A ferromagnet with one antiferromagnetic bond on a graph of five sites and seven bonds

For spins ½, Dᵢⱼ = 1/4 − Sᵢ·Sⱼ projects a pair on its singlet. Up to which K is the polarized state, of energy 0, a ground state?
  (a) H = 3D₁₂ + 4D₁₃ + 3D₂₅ + 3D₃₄ + 4D₃₅ + 4D₄₅ − K·D₁₄
  (b) H = 2D₁₂ + D₁₃ + D₁₄ + 2D₂₅ + 3D₃₄ + D₃₅ − K·D₄₅
  (c) H = 2D₁₂ + 3D₁₃ + 3D₁₄ + 2D₂₅ + 3D₃₄ + 3D₃₅ − K·D₄₅
  (d) H = 3D₁₃ + 3D₁₄ + D₂₅ + 4D₃₄ + 3D₃₅ + 3D₄₅ − K·D₁₂

Bounds are rounded outwards (lower ones down, upper ones up).

(a) By the octopus inequality of Caputo, Liggett and Richthammer, a star of positive couplings obeys Σᵢ JᵢDₖᵢ ≥ Σ JᵢJⱼDᵢⱼ/ΣJ, summed over the pairs of its ends, just as a star of conductances equals a mesh. Remove sites 2, 3 and 5 in turn:
  3D₁₂ + 3D₂₅ ≥ (3/2)D₁₅
  4D₁₃ + 3D₃₄ + 4D₃₅ ≥ (12/11)D₁₄ + (16/11)D₁₅ + (12/11)D₄₅, making (65/22)D₁₅ and (56/11)D₄₅
  (65/22)D₁₅ + (56/11)D₄₅ ≥ (3640/1947)D₁₄, making (524/177)D₁₄
So H ≥ (524/177 − K)D₁₄, whatever the number of flipped spins.

One flipped spin with amplitudes cᵢ has 2⟨ψ|Dᵢⱼ|ψ⟩ = (cᵢ − cⱼ)². Take the network's voltages, in reverse order: c₁ = 177, c₄ = 0,
  c₅ = (112c₄ + 65c₁)/177 = 65
  c₃ = (4c₁ + 3c₄ + 4c₅)/11 = 88
  c₂ = (c₁ + c₅)/2 = 121
Then 2⟨ψ|H|ψ⟩ = 3·56² + 4·89² + 3·56² + 3·88² + 4·23² + 4·65² − 177²K = 92748 − 31329K. The threshold is exactly K = 524/177 ≈ 2.9605.

Subtracting the mean of c leaves this unchanged, and makes the squared norm 57939 − 451²/5 = 86294/5. At K = 3, then, the ground-state energy is at least 524/177 − 3 = −7/177 ≥ −0.0396 and at most (92748 − 93987)/(2·(86294/5)) ≤ −0.0358. Numerically (uncertified) it is −0.036.

(b) Remove sites 2, 1 and 3 in turn:
  2D₁₂ + 2D₂₅ ≥ D₁₅
  D₁₃ + D₁₄ + D₁₅ ≥ (1/3)D₃₄ + (1/3)D₃₅ + (1/3)D₄₅, making (10/3)D₃₄ and (4/3)D₃₅
  (10/3)D₃₄ + (4/3)D₃₅ ≥ (20/21)D₄₅, making (9/7)D₄₅
So H ≥ (9/7 − K)D₄₅.

The voltages are c₄ = 7, c₅ = 0,
  c₃ = (5c₄ + 2c₅)/7 = 5
  c₁ = (c₃ + c₄ + c₅)/3 = 4
  c₂ = (c₁ + c₅)/2 = 2
Then 2⟨ψ|H|ψ⟩ = 2·2² + 1² + 3² + 2·2² + 3·2² + 5² − 7²K = 63 − 49K. The threshold is exactly K = 9/7 ≈ 1.2857.

The squared norm becomes 94 − 18²/5 = 146/5. At K = 2, then, the ground-state energy is at least 9/7 − 2 = −5/7 ≥ −0.7143 and at most (63 − 98)/(2·(146/5)) = −175/292 ≤ −0.5993. Numerically it is −0.621.

(c) Remove sites 2, 1 and 3 in turn:
  2D₁₂ + 2D₂₅ ≥ D₁₅
  3D₁₃ + 3D₁₄ + D₁₅ ≥ (9/7)D₃₄ + (3/7)D₃₅ + (3/7)D₄₅, making (30/7)D₃₄ and (24/7)D₃₅
  (30/7)D₃₄ + (24/7)D₃₅ ≥ (40/21)D₄₅, making (7/3)D₄₅
So H ≥ (7/3 − K)D₄₅.

The voltages are c₄ = 9, c₅ = 0,
  c₃ = (5c₄ + 4c₅)/9 = 5
  c₁ = (3c₃ + 3c₄ + c₅)/7 = 6
  c₂ = (c₁ + c₅)/2 = 3
Then 2⟨ψ|H|ψ⟩ = 2·3² + 3·1² + 3·3² + 2·3² + 3·4² + 3·5² − 9²K = 189 − 81K. The threshold is exactly K = 7/3 ≈ 2.3333.

The squared norm becomes 151 − 23²/5 = 226/5. At K = 3, then, the ground-state energy is at least 7/3 − 3 = −2/3 ≥ −0.6667 and at most (189 − 243)/(2·(226/5)) = −135/226 ≤ −0.5973. Numerically it is −0.607.

(d) Remove sites 3, 4 and 5 in turn:
  3D₁₃ + 4D₃₄ + 3D₃₅ ≥ (6/5)D₁₄ + (9/10)D₁₅ + (6/5)D₄₅, making (21/5)D₁₄ and (21/5)D₄₅
  (21/5)D₁₄ + (21/5)D₄₅ ≥ (21/10)D₁₅, making 3D₁₅
  3D₁₅ + D₂₅ ≥ (3/4)D₁₂
So H ≥ (3/4 − K)D₁₂.

The voltages are c₁ = 8, c₂ = 0,
  c₅ = (c₂ + 3c₁)/4 = 6
  c₄ = (c₁ + c₅)/2 = 7
  c₃ = (3c₁ + 4c₄ + 3c₅)/10 = 7
Then 2⟨ψ|H|ψ⟩ = 3·1² + 3·1² + 6² + 3·1² + 3·1² − 8²K = 48 − 64K. The threshold is exactly K = 3/4 = 0.75.

The squared norm becomes 198 − 28²/5 = 206/5. At K = 1, then, the ground-state energy is at least 3/4 − 1 = −1/4 = −0.25 and at most (48 − 64)/(2·(206/5)) = −20/103 ≤ −0.1941. Numerically it is −0.197.